Density-matrix bounds for GeO₂ as O1–Ge–O2 bends, (10e, 9o)

The model geometry is linear, with these bond lengths in Å: each Ge–O 1.62. From there the angle O1–Ge–O2 is set to θ = 90°, 105°, 120°, 135°, 150°, 165° and 180°. At each point H is the Coulomb Hamiltonian of 10 electrons in the 9 natural orbitals of a ¹A₁ CASSCF/cc-pVDZ solution, with 19 inner orbitals (9 a₁, 1 a₂, 4 b₁, 5 b₂) kept full. This finite model is defined by its integrals in double precision, and its lower bounds say nothing about the continuum.

Orbitals at 165° (C2v labels; main atomic weights; outer means beyond the valence shells):
1 (a₁): σ(Ge–O); O 2p 64%, Ge 4s 24%
2 (a₂): nonbonding π; O 2p 99%
3 (a₁): in-plane π(Ge–O); O 2p 62%, Ge 4s 19%
4 (b₂): nonbonding; O 2p 96%
5 (b₂): σ(Ge–O); O 2p 87%, Ge 4p 10%
6 (a₁): σ*(Ge–O); O 2p 41%, Ge 4s 31%
7 (a₁): in-plane π*(Ge–O); Ge 4p 45%, O 2p 29%
8 (b₁): π*(Ge–O); Ge 4p 68%, O 2p 24%
9 (b₂): partly outer

E(θ) is H's lowest singlet eigenvalue, in millihartree (mEh) from −2224.961 hartree. The correlation energy will mean its depth below the restricted Hartree–Fock solution of H that is reached from Φ, the closed-shell determinant of these orbitals with most weight in that state. How do the lower bounds hold up along this path, and do MP2 or coupled cluster fall below them?

Energy bounds are rounded outwards (lower ones down, upper ones up), and MP2, CCSD and CCSD(T) energies towards E. The bounds' gaps, and the percentages that follow, come from the printed numbers.

⟨H⟩ is linear in the one- and two-electron density matrices (the moments), so its minimum under conditions that every state obeys is a lower bound, here certified in interval arithmetic. The minimizing moments are called the optimum. With annihilators a, occupations n = a†a and their total N, ⟨B†B⟩ ≥ 0 for any linear combination B of monomials aa (D), a†a† (Q) or a†a (G). For aaa (T1) or a†aa (T2), the three-electron terms cancel in ⟨B†B + BB†⟩ ≥ 0. The moments are spin-invariant, and obey the sum rules ⟨X(N − 10)⟩ = ⟨XS_z⟩ = 0 for X = 1 or a†a.

Full CI gives the trial state Ψ (¹A₁), which is numerically exact, so the gaps below are the lower bounds' own slack.
θ | natural occupations | weight of Φ | correlation energy | E ≤
90° | 2.00 1.98 1.98 1.98 1.43 0.58 0.02 0.02 0.02 | 0.69 | 234 | −57.335
105° | 1.99 1.97 1.96 1.94 1.79 0.24 0.04 0.04 0.03 | 0.83 | 177 | −87.788
120° | 1.99 1.97 1.96 1.94 1.86 0.17 0.04 0.04 0.03 | 0.87 | 169 | −117.285
135° | 1.99 1.97 1.96 1.95 1.89 0.13 0.04 0.04 0.03 | 0.89 | 162 | −137.062
150° | 1.98 1.96 1.96 1.96 1.92 0.11 0.05 0.04 0.02 | 0.90 | 156 | −149.931
165° | 1.98 1.96 1.96 1.96 1.93 0.09 0.06 0.04 0.02 | 0.90 | 153 | −156.909
180° | 1.98 1.97 1.96 1.95 1.94 0.07 0.07 0.04 0.02 | 0.91 | 152 | −158.389

Lower bounds, with each gap as a share of the correlation energy:
θ | DQ | DQG | DQG+T1 | DQG+T1+T2
90° | −1185 (482%) | −79.8 (9.6%) | −69.08 (5.0%) | −58.351 (0.43%)
105° | −1383 (732%) | −117.2 (17%) | −102.08 (8.1%) | −89.305 (0.86%)
120° | −1505 (821%) | −143.5 (16%) | −130.23 (7.7%) | −118.668 (0.82%)
135° | −1596 (901%) | −160.1 (14%) | −148.76 (7.2%) | −138.325 (0.78%)
150° | −1654 (964%) | −170.3 (13%) | −160.36 (6.7%) | −151.092 (0.74%)
165° | −1680 (995%) | −174.93 (12%) | −166.24 (6.1%) | −157.987 (0.70%)
180° | −1662 (989%) | −174.61 (11%) | −166.93 (5.6%) | −159.387 (0.66%)
mean seconds | 0.2 | 0.3 | 0.7 | 5.3

Next is the DQG optimum, uncertified. An eigenvalue is the least value of a condition's mean square over B with coefficients of norm 1 (– if above −10⁻⁵).
θ | DQG gap | largest difference from Ψ's occupations | T1 eigenvalue | T2 eigenvalue | gap closed by T1
90° | 22.465 | 0.032 | −0.0087 | −0.019 | 48%
105° | 29.412 | 0.062 | −0.015 | −0.019 | 51%
120° | 26.215 | 0.057 | −0.014 | −0.017 | 51%
135° | 23.038 | 0.045 | −0.012 | −0.017 | 49%
150° | 20.369 | 0.035 | −0.0099 | −0.017 | 49%
165° | 18.021 | 0.027 | −0.0089 | −0.017 | 48%
180° | 16.221 | 0.015 | −0.0081 | −0.016 | 47%

At 90°, Ψ has the leading weights |222220000⟩ 0.690, |222202000⟩ 0.274, |222111100⟩ 0.0038 (digits are occupations of that point's natural orbitals, in order). The DQG optimum violates T2, for example on orbitals 4 [nonbonding π], 7 [π*(Ge–O)] and 8 [σ*(Ge–O)]. For B = a†₈↑a₇↑a₄↑ (braces are anticommutators), {B†, B} = n₄↑n₇↑(1−n₈↑) + (1−n₄↑)(1−n₇↑)n₈↑ = n₈↑ + n₄↑n₇↑ − n₄↑n₈↑ − n₇↑n₈↑ has the mean 0.001 in Ψ, but −0.004 in that optimum. Alone, this inequality, the better of two tried, gives E ≥ −79.3, closing 2.2% of the gap.

At 105°, where the DQG gap is largest in mEh, Ψ has the leading weights |222220000⟩ 0.835, |222202000⟩ 0.075, |222111100⟩ 0.023. The DQG optimum violates T2, for example on orbitals 3 [nonbonding π], 7 [σ*(Ge–O)] and 8 [π*(Ge–O)]. For B = a†₇↑a₈↑a₃↑, {B†, B} = n₃↑(1−n₇↑)n₈↑ + (1−n₃↑)n₇↑(1−n₈↑) = n₇↑ − n₃↑n₇↑ + n₃↑n₈↑ − n₇↑n₈↑ has the mean 0.001 in Ψ, but −0.006 in that optimum. Alone, this inequality gives E ≥ −116.3, closing 3.1% of the gap.

That optimum also violates T1, for example on orbitals 4 [in-plane π(Ge–O)], 6 [in-plane π*(Ge–O)] and 7 [σ*(Ge–O)]. For B = a₇↑a₆↑a₄↑, {B†, B} = n₄↑n₆↑n₇↑ + (1−n₄↑)(1−n₆↑)(1−n₇↑) = 1 − n₄↑ − n₆↑ − n₇↑ + n₄↑n₆↑ + n₄↑n₇↑ + n₆↑n₇↑ has the mean 0.001 in Ψ, but −0.007 in that optimum. Alone, this inequality gives E ≥ −116.4, closing 2.7% of the gap.

At 165°, Ψ has the leading weights |222220000⟩ 0.904, |222111100⟩ 0.014, |212211010⟩ 0.012. The DQG optimum violates T1, for example on orbitals 1 [σ(Ge–O)], 4 [nonbonding] and 7 [in-plane π*(Ge–O)]. Take B₁ = a₄↑a₁↓a₁↑ and B₂ = a₇↓a₇↑a₄↑.
rounded mean of | Ψ | DQG
{B₁†, B₁} = n₁↑n₁↓n₄↑ + (1−n₁↑)(1−n₁↓)(1−n₄↑) = 1 − n₁↑ − n₁↓ − n₄↑ + n₁↑n₁↓ + n₁↑n₄↑ + n₁↓n₄↑ | 0.967 | 0.972
{B₂†, B₂} = n₄↑n₇↑n₇↓ + (1−n₄↑)(1−n₇↑)(1−n₇↓) | 0.006 | 0.004
{B₁†, B₂} = [n₄↑ + (1−n₄↑)]a†₁↑a†₁↓a₇↓a₇↑ = a†₁↑a†₁↓a₇↓a₇↑ | −0.061 | −0.093
In the last column the cross term's size exceeds the Cauchy–Schwarz limit √(0.972×0.004) = 0.062. For B = B₁ + 8B₂, ⟨B†B + BB†⟩ = 0.972 + 64×0.004 − 16×0.093 = −0.260, against 0.375 in Ψ. Alone, this 2×2 block gives E ≥ −174.58, closing 1.9% of the gap.

That optimum also violates T2, for example on orbitals 2 [nonbonding π], 7 [in-plane π*(Ge–O)] and 8 [π*(Ge–O)]. For B = a†₇↑a₈↑a₂↑, {B†, B} = n₂↑(1−n₇↑)n₈↑ + (1−n₂↑)n₇↑(1−n₈↑) = n₇↑ − n₂↑n₇↑ + n₂↑n₈↑ − n₇↑n₈↑ has the mean 0.001 in Ψ, but −0.003 in that optimum. Alone, this inequality gives E ≥ −174.74, closing 1.1% of the gap.

MP2, CCSD (iterated from the CISD amplitudes) and CCSD(T) are floating-point values for the same H, on the restricted Hartree–Fock solution that Φ relaxes to.
θ | HOMO–LUMO gap (hartree) | MP2 | CCSD | CCSD(T)
90° | 0.29 | −33.6 | −49.9 | −56.41
105° | 0.43 | −68.3 | −80.0 | −86.53
120° | 0.48 | −103.6 | −109.8 | −116.13
135° | 0.54 | −126.8 | −129.8 | −136.14
150° | 0.59 | −142.4 | −142.9 | −149.24
165° | 0.65 | −151.8 | −149.9 | −156.39
180° | 0.67 | −156.44 | −151.1 | −157.99
All the values shown lie above the upper bounds, and so above E.

One point's lower bound and another's upper bound enclose E(90°) − E(180°), which the trial energies put at 101.054.
conditions | at least | at most | width over that
DQG | −79.8 − (−158.389) = 78.589 | −57.335 − (−174.61) = 117.275 | 38%
DQG+T1 | −69.08 − (−158.389) = 89.309 | −57.335 − (−166.93) = 109.595 | 20%
DQG+T1+T2 | −58.351 − (−158.389) = 100.038 | −57.335 − (−159.387) = 102.052 | 2.0%
DQG+T1+T2 proves that 180° is the lowest of these points in this orbital space, whereas DQG+T1 cannot rule out 150° or 165°.